Raising a lower bound with cutting planes, one fixed square at a time: 6 electrons in 5 orbitals of oxirane

Oxirane (C₂H₄O, SMILES C1CO1, with its heavy atoms numbered from the left). Bond lengths in Å: C2–O 1.39; C2–H6 1.08. We keep 6 electrons in 5 localized RHF/6-31G orbitals, and freeze the other 18. Filled in the mean field: 1 = σ(C2–O), 2 = σ(C2–H6), 3 = p(O). Empty: 4 = σ*(C2–O), 5 = σ*(C2–H6).

Let a_p and b_p remove an up and a down electron from orbital p, and E_pq = a_p†a_q + b_p†b_q. Then H = Σ h_pq E_pq + ½ Σ (pq|rs) (E_pq E_rs − δ_qr E_ps) is defined by these rounded integrals, with h_pq = h_qp and (pq|rs) = (qp|rs) = (rs|pq). Any others are set to zero. That can drop small repulsion integrals, apart from their mean field, which we add to h. With that and the rounding, this H is only a model of the active space. Energies are in millihartree.
h11 = −3613, h22 = −2736, h33 = −3034, h44 = −2550, h55 = −1834, h12 = −120, h13 = −26, h14 = 229, h15 = −12, h23 = −78, h24 = −128, h25 = −256, h34 = −3, h35 = 52, h45 = −78
(11|11) = 760, (11|22) = 391, (11|33) = 619, (11|44) = 667, (11|55) = 393, (22|22) = 699, (22|33) = 281, (22|44) = 438, (22|55) = 644, (33|33) = 767, (33|44) = 544, (33|55) = 285, (44|44) = 650, (44|55) = 441, (55|55) = 643
(12|12) = 14, (13|13) = 45, (14|14) = 180, (15|15) = 13, (23|23) = 2, (24|24) = 28, (25|25) = 159, (34|34) = 23, (35|35) = 8, (45|45) = 25
(11|12) = 17, (11|14) = −83, (11|15) = −2, (11|23) = 14, (11|24) = 39, (11|25) = 88, (11|35) = −19, (11|45) = 16, (22|12) = 12, (22|13) = 14, (22|14) = 96, (22|15) = 21, (22|23) = −9, (22|24) = 2, (22|25) = 7, (22|34) = 3, (22|35) = 25, (22|45) = 9, (33|12) = 3, (33|14) = −173, (33|15) = −11, (33|23) = 8, (33|24) = 30, (33|25) = 42, (33|35) = −48, (33|45) = 13, (44|12) = 13, (44|14) = −19, (44|15) = −3, (44|23) = 10, (44|24) = 25, (44|25) = 108, (44|35) = −12, (44|45) = 4, (55|12) = 7, (55|13) = 9, (55|14) = 94, (55|15) = 16, (55|23) = −8, (55|24) = −2, (55|25) = −9, (55|34) = 2, (55|35) = 25, (55|45) = 3
(12|13) = 7, (12|14) = 11, (12|15) = 11, (12|23) = 2, (12|24) = 18, (12|25) = 9, (12|45) = 14, (13|15) = 5, (13|24) = 6, (13|25) = −2, (13|34) = −26, (13|35) = −2, (13|45) = 10, (14|15) = 10, (14|24) = −5, (14|25) = 38, (14|35) = 26, (14|45) = −8, (15|24) = 13, (15|25) = −4, (15|34) = 3, (15|35) = 2, (15|45) = 16, (23|24) = 3, (23|25) = 11, (24|25) = 6, (24|35) = −2, (24|45) = 22, (25|35) = −7, (25|45) = −8

E₀ is the lowest energy of this finite-basis H for 6 electrons with total spin 0. ⟨H⟩ is linear in the moments γ_pq = ⟨E_pq⟩ and Γ(pq|rs) = ⟨E_pq E_rs⟩ − δ_qr γ_ps, the spin-free one- and two-electron reduced density matrices (RDMs). As H is real, we can take the state to be real, with γ_pq = γ_qp and Γ(pq|rs) = Γ(rs|pq) = Γ(qp|sr). Minimizing ⟨H⟩ over all values of the moments that meet a chosen set of necessary conditions is a semidefinite program, and gives a lower bound (the variational 2-RDM method, or bootstrap).

Our operators are the excitations E_pq, the triplet excitations M_pq = √6 b_p†a_q, the singlet pairs S_pq = b_q a_p + b_p a_q, the triplet pairs T_pq = √6 a_q a_p, the hole pairs S† and T†, and c_p = √2 a_p and c†. The square roots only clear fractions. Averaging a state over all directions of its spin leaves γ and Γ unchanged, so we always do so, for trial states too. Then γ and Γ determine the averages of our operators' products. Normal ordering gives
⟨M_pq†M_rs⟩ = 3δ_pr γ_qs − Γ(qp|rs) − 2Γ(qs|rp)
⟨S_pq†S_rs⟩ = Γ(pr|qs) + Γ(ps|qr)

The N-representability conditions that we impose are:
- Sum rules, two for the number of electrons and one for the total spin: Σ γ_pp = 6, Σ_r Γ(pq|rr) = 5γ_pq and Σ_r Γ(pr|rq) = −γ_pq.
- Box bounds: 0 ≤ γ_pp ≤ 2, 0 ≤ Γ(pp|qq) ≤ 4, and any other γ is within ±1 and Γ within ±2.
- ⟨A†A⟩ ≥ 0 for each single operator A above.
- The square O†O has ⟨O†O⟩ ≥ 0 for every real combination O of the operators in a chosen basis, so that their moment matrix ⟨A†B⟩ is positive semidefinite. It has a block for each type of operator, and the constant 1 counts as type E. Complete blocks give the P (S, T), Q (S†, T†) and G (E, M) conditions.

This H is small enough to diagonalize, so we do that first. To make a trial state, we take the main kets of the exact lowest state, and optimize and round their amplitudes. This trial state, which we don't normalize, gives an upper bound. In its kets, pq creates the singlet pair a_p†b_q† + a_q†b_p†, and pp creates a_p†b_p†.
ψ = 200|11 22 33⟩ − 18|11 33 55⟩ − 18|22 33 44⟩ − 3|11 22 44⟩ − 3|14 25 33⟩ − 2|11 23 55⟩ − 2|11 33 44⟩ − 2|14 22 35⟩ − 2|15 24 33⟩ + 2|33 44 55⟩ − |12 33 44⟩ − |12 33 55⟩ + |14 22 33⟩ − |22 33 45⟩
Its energy is U ≈ −11532.656, and its correlation energy, counted from its first ket, is 35. The orbitals hold 1.98, 1.98, 2.00, 0.02 and 0.02 electrons. By the gap we mean U minus the lower bound, and by a gain or loss a rise or fall of the lower bound. We also solve with complete blocks beforehand, and use that bound and E₀ to judge our progress and decide when to stop.

We start with these operators in the basis:
Complete blocks: S†, T†
The bound is then −11655.7.

Instead of enlarging the basis, we now add cutting planes: single conditions ⟨O†O⟩ ≥ 0, in which O has up to 5 terms with fixed coefficients. The most violated cut on a few operators is the lowest eigenvector of their moment matrix at the minimizer. We also try 1 − θ times that matrix plus θ times the trial state's, which favours an O that nearly annihilates ψ. The eigenvectors are scaled and rounded to integers.

If the square averages to −v at the minimizer and to s in ψ, then moving the minimizer a fraction v/(v + s) of the way to ψ satisfies the cut. So its gain has the ceiling gap × v/(v + s). At each step we search all the operators, in the basis or not, for small sets that give a violated cut, and shortlist up to ten by cheap estimates that use ψ. We make their cuts for θ = 0, 0.5, 0.8 and 0.95, and discard any that the minimizer satisfies. We try the rest by solving again, and keep the best. Those that we show or work through are picked afterwards: the winner, and a random sample that favours cuts from the same set. Choices are made before rounding, and ties or very near ties are broken arbitrarily. Gains, losses and computed bounds follow from the rounded gaps, so a very small gain or loss shows as zero. Moments, matrix entries, weights and other diagnostics are each rounded from unrounded values, so they can disagree in the last digits, or show as zero when small. Numbers are computed in floating point unless they are called proved. Proved bounds are rounded outwards, and the windows between them come from the printed numbers, as do percentages. By the minimizer we mean the optimal moments, taken near their analytic centre if they aren't unique.

The dual solution is a certificate: it writes ⟨H⟩ as the bound plus nonnegative terms, such as weighted squares. A term's slack is its value in ψ, so the slacks add up to the gap and show where the bound, or ψ, falls short. In a tight certificate, an operator's square can therefore have a large weight only if the operator nearly annihilates ψ. A certificate's split into squares isn't unique, so squares that we quote in different places can come from different splits.

Step 1. The gap is 123.0. We try 7 cuts, and show 5.
Slack in each block or other part of the certificate, leaving out any that rounds to zero: box bounds 1, single operators 2, S† 107, T† 13.
Terms with most slack, taking at most one from each block: the square of S22† + 0.99 S11† − 0.76 S25† + 0.74 S55† + … with weight 16 has 54.
The minimizer has Γ(45|45) = −1.89 (0.00 in ψ; coefficient 25 in ⟨H⟩, counting every term with this moment). For A = M45 and B = M54,
⟨A†A⟩ = 3γ55 − 2Γ(44|55) − Γ(45|54) = 0.01
⟨A†B⟩ = −3Γ(45|45) = 5.68, ⟨B†B⟩ = 3γ44 − 2Γ(44|55) − Γ(45|54) = 0.02
In ψ, these entries are 0.05; −0.01, 0.05.
θ | O | ⟨O†O⟩ | in ψ | ceiling | gain
0 | A − B | −11 | 0.1 | 122 | 42.6
0.5 | E45 + E54 | −3.7 | 0.04 | 122 | 41.3
0.95 | 2 S45 + S24 | −1.1 | 0.02 | 121 | 15.6
0 | S25 − S55 | −0.73 | 0.035 | 117 | 20.1
0.95 | S44 + S55 | −7.6 | 0.07 | 122 | 42.6
We keep the square of M45 − M54. Since M54 takes an electron from the nearly empty σ*(C2–O), it nearly annihilates ψ, and its square averages to only 0.051 there.

Step 2. The gap is 80.4. We try 13 cuts, and show 6.
Terms with most slack: the square of S24† + 0.95 S15† + 0.43 S45† + 0.37 S12† + … with weight 102 has 37; the square of T12† + 0.72 T13† − 0.32 T24† − 0.3 T34† + … with weight 69 has 11.
The minimizer has Γ(25|55) = 0.17 (0.00 in ψ; coefficient −18 in ⟨H⟩) and Γ(14|44) = 0.14 (0.00 in ψ; coefficient −38 in ⟨H⟩). For A = M14, B = M25, C = M44 and D = M55,
⟨A†A⟩ = 3γ44 − 2Γ(11|44) − Γ(14|41) = 0.13
⟨A†B⟩ = −2Γ(12|54) − Γ(14|52) = −0.12, ⟨B†B⟩ = 3γ55 − 2Γ(22|55) − Γ(25|52) = 0.15
⟨A†C⟩ = −3Γ(14|44) = −0.43, ⟨B†C⟩ = −2Γ(24|45) − Γ(25|44) = 0.48, ⟨C†C⟩ = 3γ44 − 3Γ(44|44) = 0.18
⟨A†D⟩ = −Γ(14|55) − 2Γ(15|54) = 0.40, ⟨B†D⟩ = −3Γ(25|55) = −0.52, ⟨C†D⟩ = −Γ(44|55) − 2Γ(45|54) = −0.08, ⟨D†D⟩ = 3γ55 − 3Γ(55|55) = 0.18
In ψ, these entries are 0.049; 0.0105, 0.05; 0.0027, 0.00, 0.004; 0, 0, −0.002, 0.003.
θ | O | ⟨O†O⟩ | in ψ | ceiling | gain
0 | A − B + C − D | −2.6 | 0.09 | 78 | 27.5
0.95 | 2C − 2D + A − B | −4.7 | 0.13 | 78 | 20.0
0.8 | 2 M55 − M14 + M25 | −2.4 | 0.09 | 77 | 23.5
0.95 | 2 M24 − M54 | −1.9 | 0.06 | 78 | 13.4
0.8 | M44 − M45 − M54 − M55 | −4.6 | 0.11 | 79 | 0.2
0 | S25 − S55 | −0.68 | 0.035 | 76 | 17.1
We keep the square of M14 − M25 + M44 − M55. Since M25 puts an electron into the nearly full σ(C2–H6), it nearly annihilates ψ, and its square averages to only 0.050 there.

Step 3. The gap is 52.9. We try 11 cuts, and show 8.
Terms with most slack: the square of S11† + 0.82 S22† + 0.52 S25† − 0.45 S12† + … with weight 86 has 11; the square of T12† + 0.76 T13† − 0.2 T14† − 0.19 T24† + … with weight 87 has 8.
The minimizer has Γ(25|25) = −0.30 (−0.18 in ψ; coefficient 159 in ⟨H⟩) and Γ(55|55) = 0 (0.017 in ψ). For A = S55 and B = S22,
⟨A†A⟩ = 2Γ(55|55) = 0
⟨A†B⟩ = 2Γ(25|25) = −0.60, ⟨B†B⟩ = 2Γ(22|22) = 3.90
In ψ, these entries are 0.0332; −0.357, 3.96.
θ | O | ⟨O†O⟩ | in ψ | ceiling | gain
0 | 6A + B | −3.3 | 0.87 | 42 | 7.2
0.5 | 7A + B | −4.5 | 0.59 | 47 | 8.5
0.8 | 9A + B | −6.9 | 0.22 | 51 | 9.0
0.95 | 10A + B | −8.1 | 0.14 | 52 | 8.6
0.95 | 2 M24 − M45 | −1.2 | 0.06 | 50 | 2.7
0 | M35 + M44 | −0.70 | 0.004 | 53 | 4.7
0.5 | M44 − M45 | −5.5 | 0.05 | 52 | 2.3
0.95 | S35 + S55 | −0.46 | 0.051 | 48 | 4.5
We keep the square of 9 S55 + S22. To see why S55 and S22 go together, note that S55|11 33 55⟩ = S22|11 22 33⟩. These kets have amplitudes −18 and 200 in ψ, so they cancel in S55 + 0.09 S22. Its square averages to 0.0010 in ψ, against 0.033 for S55 alone.

Step 4. The gap is 43.9. We try 17 cuts, and show 7.
Slack by part: single operators 0.8, cuts 2.5, S† 26.9, T† 13.7.
The minimizer has Γ(35|44) = 0.07 (0.00 in ψ; coefficient −24 in ⟨H⟩) and Γ(34|45) = 0.09 (0.00 in ψ; coefficient 0 in ⟨H⟩). For A = M34 and B = M54,
⟨A†A⟩ = 3γ44 − 2Γ(33|44) − Γ(34|43) = 0.006
⟨A†B⟩ = −Γ(34|45) − 2Γ(35|44) = −0.241, ⟨B†B⟩ = 3γ44 − 2Γ(44|55) − Γ(45|54) = 0
In ψ, these entries are 0.002; 0.0003, 0.0508.
θ | O | ⟨O†O⟩ | in ψ | ceiling | gain
0 | A + B | −0.48 | 0.053 | 40 | 2.0
0.8 | 2A + B | −0.94 | 0.060 | 41 | 2.0
0.95 | 3A + B | −1.4 | 0.07 | 42 | 1.9
0.8 | 6 E14 + 6 E25 + E41 + E52 | −12 | 0.5 | 42 | 11.9
0 | 3 E14 + 2 E25 + E52 | −1.4 | 1.3 | 22.8 | 3.9
0.8 | 2 E34 − E54 | −0.31 | 0.020 | 41 | 1.9
0.95 | M44 − M45 − M54 − M55 | −13 | 0.1 | 44 | 0.4
We keep the square of 6 E14 + 6 E25 + E41 + E52. Note that E25|11 33 55⟩ = E52|11 22 33⟩. These kets have amplitudes −18 and 200 in ψ, so they cancel in E25 + 0.09 E52. Its square averages to 0.0011 in ψ, against 0.017 for E25 alone.

Step 5. The gap is 32.0. We try 11 cuts, and show 5.
Terms with most slack: the square of S25† + 0.79 S14† − 0.59 S12† + 0.53 S11† + … with weight 72 has 8; the square of T13† + 0.31 T25† + 0.24 T12† + 0.22 T34† + … with weight 143 has 3.2.
The minimizer has Γ(35|44) = 0.10 (0.00 in ψ; coefficient −24 in ⟨H⟩) and Γ(34|45) = 0.10 (0.00 in ψ; coefficient 0 in ⟨H⟩). For A = M34 and B = M54,
⟨A†A⟩ = 3γ44 − 2Γ(33|44) − Γ(34|43) = 0.02
⟨A†B⟩ = −Γ(34|45) − 2Γ(35|44) = −0.313, ⟨B†B⟩ = 3γ44 − 2Γ(44|55) − Γ(45|54) = 0
In ψ, these entries are 0.002; 0.00, 0.051.
θ | O | ⟨O†O⟩ | in ψ | ceiling | gain
0 | A + B | −0.61 | 0.053 | 29.4 | 2.7
0.95 | 3A + B | −1.7 | 0.07 | 31 | 2.5
0.95 | M35 − M55 | −0.55 | 0.004 | 32 | 2.4
0.8 | M54 + M55 | −3.5 | 0.06 | 31 | 0.9
0.95 | 2 S35 + S55 | −0.61 | 0.10 | 27.5 | 2.1
We keep the square of M34 + M54.

Step 6. The gap is 29.26. We try 14 cuts, and show 6.
Slack by part: single operators 0.8, cuts 3.8, S† 19.7, T† 5.0.
The minimizer has Γ(25|54) = 0.07 (0.00 in ψ; coefficient −16 in ⟨H⟩) and Γ(24|55) = 0.07 (0.00 in ψ; coefficient −4 in ⟨H⟩). For A = M24, B = M55 and C = M25,
⟨A†A⟩ = 3γ44 − 2Γ(22|44) − Γ(24|42) = 0.012
⟨A†B⟩ = −Γ(24|55) − 2Γ(25|54) = −0.2035, ⟨B†B⟩ = 3γ55 − 3Γ(55|55) = 0.073
⟨A†C⟩ = 3γ45 − 2Γ(22|45) − Γ(24|52) = −0.009, ⟨B†C⟩ = −3Γ(25|55) = −0.127, ⟨C†C⟩ = 3γ55 − 2Γ(22|55) − Γ(25|52) = 0.085
In ψ, these entries are 0.003; 0, 0.003; 0.00, 0, 0.05.
θ | O | ⟨O†O⟩ | in ψ | ceiling | gain
0 | 2A + 2B + C | −1.7 | 0.07 | 28.1 | 2.49
0.95 | A + B | −0.32 | 0.006 | 28.7 | 1.65
0.5 | 2 M24 + M25 − M44 + M55 | −1.6 | 0.07 | 28.0 | 1.89
0.8 | M24 − M45 | −0.46 | 0.053 | 26.2 | 1.94
0.95 | 10 S44 + S11 | −6.6 | 0.19 | 28.4 | 1.45
0.8 | S25 + S44 | −0.30 | 0.035 | 26.2 | 1.86
We keep the square of 2 M24 + 2 M55 + M25.

Step 7. The gap is 26.77. We try 8 cuts, and show 6.
The minimizer has Γ(45|55) = 0.70 (0.00 in ψ; coefficient 6 in ⟨H⟩). For A = M45, B = M54 and C = M55,
⟨A†A⟩ = 3γ55 − 2Γ(44|55) − Γ(45|54) = 0.01
⟨A†B⟩ = −3Γ(45|45) = 0.01, ⟨B†B⟩ = 3γ44 − 2Γ(44|55) − Γ(45|54) = 0.01
⟨A†C⟩ = −3Γ(45|55) = −2.09, ⟨B†C⟩ = 3γ45 − 3Γ(45|55) = −2.11, ⟨C†C⟩ = 3γ55 − 3Γ(55|55) = 0.06
In ψ, these entries are 0.05; −0.006, 0.05; 0.00, 0.002, 0.003.
θ | O | ⟨O†O⟩ | in ψ | ceiling | gain
0 | A + B + C | −8.3 | 0.10 | 26.5 | 0.67
0.8 | 2C + A + B | −17 | 0.1 | 26.6 | 0.66
0.5 | E44 + E45 + E54 − E55 | −5.5 | 0.11 | 26.2 | 0.65
0.95 | M44 − M45 − M54 − M55 | −16 | 0.1 | 26.6 | 0.65
0.5 | M44 − M54 | −4.1 | 0.06 | 26.4 | 0.65
0.95 | M45 + M55 | −4.1 | 0.05 | 26.4 | 0.65
We keep the square of M45 + M54 + M55.

Step 8. The gap is 26.10. We try 24 cuts, and show 8.
The minimizer has Γ(24|54) = −0.06 (0.00 in ψ; coefficient 44 in ⟨H⟩) and Γ(44|55) = 0.05 (0.00 in ψ). For A = M24, B = M45 and C = M54,
⟨A†A⟩ = 3γ44 − 2Γ(22|44) − Γ(24|42) = 0.02
⟨A†B⟩ = −3Γ(24|54) = 0.195, ⟨B†B⟩ = 3γ55 − 2Γ(44|55) − Γ(45|54) = 0
⟨A†C⟩ = −Γ(24|45) − 2Γ(25|44) = 0.12, ⟨B†C⟩ = −3Γ(45|45) = 0, ⟨C†C⟩ = 3γ44 − 2Γ(44|55) − Γ(45|54) = 0
In ψ, these entries are 0.0027; 0, 0.05; 0.00, −0.006, 0.05.
θ | O | ⟨O†O⟩ | in ψ | ceiling | gain
0 | 2A − 2B − C | −2.0 | 0.24 | 23.3 | 1.93
0.8 | 2A − B − C | −1.2 | 0.10 | 24.1 | 2.04
0.95 | 4A − B − C | −2.2 | 0.13 | 24.6 | 1.71
0.95 | 37 E35 + 31 E14 + 4 E41 + E53 | −67 | 1.1 | 25.7 | 2.61
0.8 | 16 E14 + 15 E35 + 3 E55 + 2 E41 + E53 | −21 | 1.5 | 24.4 | 4.38
0.95 | 3 M24 + M15 − M45 − M54 | −2.2 | 0.12 | 24.8 | 3.06
0.8 | 2 M24 − M45 | −0.70 | 0.061 | 24.0 | 1.20
0.95 | M25 + M54 | −0.65 | 0.10 | 22.6 | 0.46
We keep the square of 16 E14 + 15 E35 + 3 E55 + 2 E41 + E53. Note that E14|22 33 44⟩ = E41|11 22 33⟩. These kets have amplitudes −18 and 200 in ψ, so they cancel in E14 + 0.09 E41. Its square averages to 0.0018 in ψ, against 0.018 for E14 alone.

Step 9. The gap is 21.72. We try 22 cuts, and show 5.
Terms with most slack: the square of S11† + 0.99 S25† + 0.88 S14† + 0.45 S22† + … with weight 59 has 7; the square of M14 − M25 + M44 − M55 with weight 18 has 1.7.
The minimizer has Γ(35|45) = −0.10 (0.00 in ψ; coefficient 0 in ⟨H⟩). For A = M35 and B = M54,
⟨A†A⟩ = 3γ55 − 2Γ(33|55) − Γ(35|53) = 0.021
⟨A†B⟩ = −3Γ(35|45) = 0.30, ⟨B†B⟩ = 3γ44 − 2Γ(44|55) − Γ(45|54) = 0.0044
In ψ, these entries are 0.0006; 0, 0.0508.
θ | O | ⟨O†O⟩ | in ψ | ceiling | gain
0 | A − B | −0.57 | 0.051 | 19.9 | 0.23
0.95 | 3A − B | −1.6 | 0.06 | 20.9 | 0.21
0 | E15 − E25 − E44 + E55 | −0.38 | 0.085 | 17.7 | 2.40
0 | M24 − M45 | −0.38 | 0.053 | 19.1 | 1.39
0.95 | 4 M24 − M54 | −1.1 | 0.09 | 20.1 | 0.99
We keep the square of E15 − E25 − E44 + E55.

Step 10. The gap is 19.32. We try 19 cuts, and show 6.
Slack by part: single operators 0.2, cuts 5.0, S† 12.6, T† 1.5.
The minimizer has Γ(25|45) = 0.12 (0.00 in ψ; coefficient −16 in ⟨H⟩) and Γ(15|45) = −0.09 (0.00 in ψ; coefficient 32 in ⟨H⟩). For A = S24, B = S55 and C = S14,
⟨A†A⟩ = Γ(22|44) + Γ(24|42) = 0.021
⟨A†B⟩ = 2Γ(25|45) = 0.239, ⟨B†B⟩ = 2Γ(55|55) = 0.037
⟨A†C⟩ = Γ(12|44) + Γ(14|42) = −0.001, ⟨B†C⟩ = 2Γ(15|45) = −0.17, ⟨C†C⟩ = Γ(11|44) + Γ(14|41) = 0.01
In ψ, these entries are 0.017; 0.00, 0.033; 0.0008, 0, 0.0024.
θ | O | ⟨O†O⟩ | in ψ | ceiling | gain
0 | 2A − 2B − C | −2.3 | 0.20 | 17.8 | 0.87
0.5 | C − A + B | −0.75 | 0.051 | 18.1 | 1.20
0.95 | 2C − A + B | −1.1 | 0.06 | 18.3 | 1.67
0 | 2 M24 − 2 M45 − M14 | −2.2 | 0.27 | 17.2 | 1.66
0.95 | 3 S14 + S55 | −0.89 | 0.054 | 18.2 | 1.17
0.95 | 4 S25 + S44 | −0.89 | 0.057 | 18.2 | 1.17
We keep the square of 2 S14 − S24 + S55.

Step 11. The gap is 17.65. We try 21 cuts, and show 7.
The minimizer has Γ(24|54) = −0.07 (0.00 in ψ; coefficient 44 in ⟨H⟩) and Γ(14|54) = 0.07 (0.00 in ψ; coefficient −16 in ⟨H⟩). For A = S44, B = S15, C = S25 and D = S11,
⟨A†A⟩ = 2Γ(44|44) = 0.05
⟨A†B⟩ = 2Γ(14|54) = 0.13, ⟨B†B⟩ = Γ(11|55) + Γ(15|51) = 0.01
⟨A†C⟩ = 2Γ(24|54) = −0.136, ⟨B†C⟩ = Γ(12|55) + Γ(15|52) = 0.00, ⟨C†C⟩ = Γ(22|55) + Γ(25|52) = 0.01
⟨A†D⟩ = 2Γ(14|14) = −0.51, ⟨B†D⟩ = 2Γ(11|15) = 0.02, ⟨C†D⟩ = 2Γ(12|15) = 0.02, ⟨D†D⟩ = 2Γ(11|11) = 3.93
In ψ, these entries are 0.034; 0, 0.02; 0, 0.00, 0.001; −0.36, 0, 0, 3.96.
θ | O | ⟨O†O⟩ | in ψ | ceiling | gain
0 | 6A − 4B + 4C + D | −13 | 1.2 | 16.2 | 1.62
0.5 | 7A + 5C − 4B + D | −17 | 0.9 | 16.8 | 1.86
0.8 | 8A + 6C − 4B + D | −22 | 0.7 | 17.1 | 2.02
0.95 | 10A + 8C − 3B + D | −30 | 0.4 | 17.4 | 2.29
0 | M24 − M45 | −0.34 | 0.053 | 15.3 | 1.14
0.95 | 4 M35 − M54 | −1.4 | 0.06 | 16.9 | 0.09
0.5 | S25 + S44 | −0.21 | 0.035 | 15.1 | 1.03
We keep the square of 10 S44 + 8 S25 − 3 S15 + S11. Note that S44|22 33 44⟩ = S11|11 22 33⟩. These kets have amplitudes −18 and 200 in ψ, so they cancel in S44 + 0.09 S11. Its square averages to 0.0015 in ψ, against 0.034 for S44 alone.

Steps 12 to 16, showing only what we keep:
step | gap | θ | O | ⟨O†O⟩ | in ψ | ceiling | gain
12 | 15.36 | 0 | M11 + M22 | −0.036 | 0.0025 | 14.4 | 0.94
13 | 14.42 | 0.95 | 12 S44 + 9 S55 + 2 S24 + S11 + S22 | −17 | 0.4 | 14.1 | 0.75
14 | 13.67 | 0.5 | 7 S44 − 5 S14 + S11 | −5.0 | 0.60 | 12.2 | 0.59
15 | 13.08 | 0.5 | 2 M44 − M25 | −0.16 | 0.063 | 9.4 | 0.62
16 | 12.46 | 0.5 | 33 M11 + M41 | −10 | 8.0 | 6.9 | 0.31

With 16 cuts, the bound is −11544.81 and the gap is 12.15. We stop here to keep the program small. These are the cuts' weights in the final certificate, and what each is now worth:
step | gain when added | weight now | loss if removed now
1 | 42.6 | 0 | 0.00
2 | 27.5 | 9.2 | 1.73
3 | 9.0 | 1.2 | 3.84
4 | 11.9 | 1.9 | 18.6
5 | 2.7 | 3.3 | 0.73
6 | 2.49 | 2.4 | 2.82
7 | 0.67 | 0.12 | 1.13
8 | 4.38 | 0.37 | 4.75
9 | 2.40 | 14 | 4.51
10 | 1.67 | 3.5 | 2.87
11 | 2.29 | 0.13 | 2.41
12 | 0.94 | 43 | 1.26
13 | 0.75 | 0.050 | 0.54
14 | 0.59 | 0.59 | 1.04
15 | 0.62 | 5.7 | 0.36
16 | 0.31 | 0.045 | 0.31
Putting the cuts' terms into the basis instead (28 more operators), so that the solver can choose the coefficients, leaves a gap of 5.54.

Completing every block, which gives all of P, Q and G, would leave a gap of 1.520. Adding the T1 and T2 conditions as well, ⟨O†O + OO†⟩ ≥ 0 for every cubic O, would leave 0.422.

The sum-of-squares certificate for the conditions that we chose, rounded to rational numbers and verified in exact arithmetic, proves E₀ ≥ −11544.81.

With the trial state, we have proved −11544.81 ≤ E₀ ≤ −11532.65, a window of 12.16, or 35% of ψ's correlation energy. Our earlier diagonalization gave E₀ ≈ −11533.08, so the lower bound is off by 11.73 and the upper by 0.43.